Zero-point isotope shift between ²⁰⁸Pb⁷⁸Se and ²⁰⁸Pb⁸⁰Se

The ¹Σ⁺ state of ²⁰⁸Pb⁷⁸Se, not rotating, is modelled in cm⁻¹ on the whole line by

H = −0.50262 d²/dx² + V, V = 40260y² − 900y³ + 300y⁴ − 800y⁵, y = 1 − e⁻ˣ < 1.

Here x = 1.3(r − 2.429) for a bond length r in Å, and the reduced mass 56.6818 u gives the kinetic coefficient K = 0.50262. V was fitted to CCSD(T)/def2-TZVPP energies from 2.20 to 2.75 Å (rms error 0.2 cm⁻¹ about its unrounded minimum) and made to keep a single well outside that range; the rounded numbers define H.

For ²⁰⁸Pb⁸⁰Se (reduced mass 57.7324 u) V is the same and K = 0.493473. With E(K) the lowest eigenvalue, bound Δ = E(0.50262) − E(0.493473), and the rms spread of r in ²⁰⁸Pb⁷⁸Se. All claims are about this model, not about experiment.

Bounds, including derived ones and any figure marked "at least", are rounded outwards (lower ones down, upper ones up). Percentages of Δ come from the printed bounds, and ⟨V⟩ is the printed upper bound less the kinetic energy.

Sturm's theorem gives V ≥ 38860y², a Morse curve, so at each K used below

E(K) ≥ √(38860K) − K/4.

This is 139.63 for ²⁰⁸Pb⁷⁸Se and 138.35 for ²⁰⁸Pb⁸⁰Se. The state exp(−px − be⁻ˣ) has kinetic energy Kp/2. For ²⁰⁸Pb⁷⁸Se, p = 282.48 and b = 283 give 70.990049 and ⟨V⟩ ≈ 71.135649, so E ≤ 142.125698, with energy variance 0.03043. For ²⁰⁸Pb⁸⁰Se, p = 285.08 and b = 285.6 give 70.339641 and ⟨V⟩ ≈ 70.488012, so E ≤ 140.827653, with energy variance 0.03015. From V ≥ 38800y², the next levels are at least 417.8 and 414. Temple's inequality subtracts 0.03043/275.67 and 0.03015/273.17, leaving the lower bounds 142.125587 and 140.827542.

Subtracting gives −1.2 ≤ Δ ≤ 3.8 with the Morse bound, which does not even fix the sign. But H is linear in K, so E(K) is concave, and the slope Δ/0.009147 lies between those of chords reaching a distance h further out on either side, to fictitious masses. Errors in E are then multiplied by 0.009147/h, while curvature costs more as h grows. With h = 0.2, the Morse formula gives E(0.70262) ≥ 165.06 and E(0.293473) ≥ 106.71, so

(165.06 − 142.125698)/0.2 ≤ Δ/0.009147 ≤ (140.827653 − 106.71)/0.2, or 1.04 ≤ Δ ≤ 1.57.

The table repeats this with three grades of bound on E, each also calculated at the fictitious masses. The last multiplies the trial state by a sextic in y (4 ms per mass), which gives [142.1256591, 142.1256592] and [140.8276138, 140.8276139] for the two real ones.

Δ from | Morse | Temple | Temple, 7 functions
subtraction | [−1.2, 3.8] | [1.29793, 1.29816] | [1.2980452, 1.2980454]
h = 0.2 | [1.04, 1.57] | [1.18, 1.48] | [1.18, 1.48]
h = 0.07 | [0.90, 1.66] | [1.24, 1.36] | [1.24, 1.36]
h = 0.02 | [0.1, 2.5] | [1.279, 1.318] | [1.279, 1.318]
h = 0.005 | [−3.4, 5.9] | [1.288, 1.308] | [1.288, 1.308]
h = 0.001 | [−22, 24] | [1.290, 1.306] | [1.291, 1.305]

With the Morse bound, chords at h = 0.2 narrow the width from 385% of Δ to 41%. With Temple's, subtraction (0.018% of Δ) beats the best chords (1.2%, at h = 0.001). With 7 functions, subtraction (1.5×10⁻⁵% of Δ) beats the best chords (1.1%, at h = 0.001). The table's best ends give 1.2980452 ≤ Δ ≤ 1.2980454 cm⁻¹. The harmonic rule √40260·(√0.50262 − √0.493473) = 1.30033484 is too high by at least 0.0022; less the Morse term 0.009147/4 it is 1.29804809, too high by at least 2.6×10⁻⁶.

The slope dE/dK is ⟨−d²/dx²⟩. Chords to K = 0.50262 ± 0.0005, with 11 functions, put it between 141.224 and 141.295, so Heisenberg's inequality gives Var x ≥ 1/(4·141.295). In the other direction, the sum rule Σₙ(Eₙ − E₀)|x₀ₙ|² = 0.50262 gives Var x ≤ 0.50262/(E₁ − E₀). From V ≥ 38800y², E₂ ≥ 695, and Lehmann's method with 10 functions proves E₁ − E₀ ≥ 283.474. Dividing by the scale 1.3 Å⁻¹, the rms spread of r in ²⁰⁸Pb⁷⁸Se lies in [3.2356, 3.2391] pm. A grid solution has 3.2376 pm, with 0.19% of the sum rule beyond n = 1 (both uncertified). The harmonic value 3.23320 pm is too low by at least 0.0023 pm.

Gaps and ratios use the printed bounds unless stated. Intermediate decimals and uncertified values are each rounded from full precision.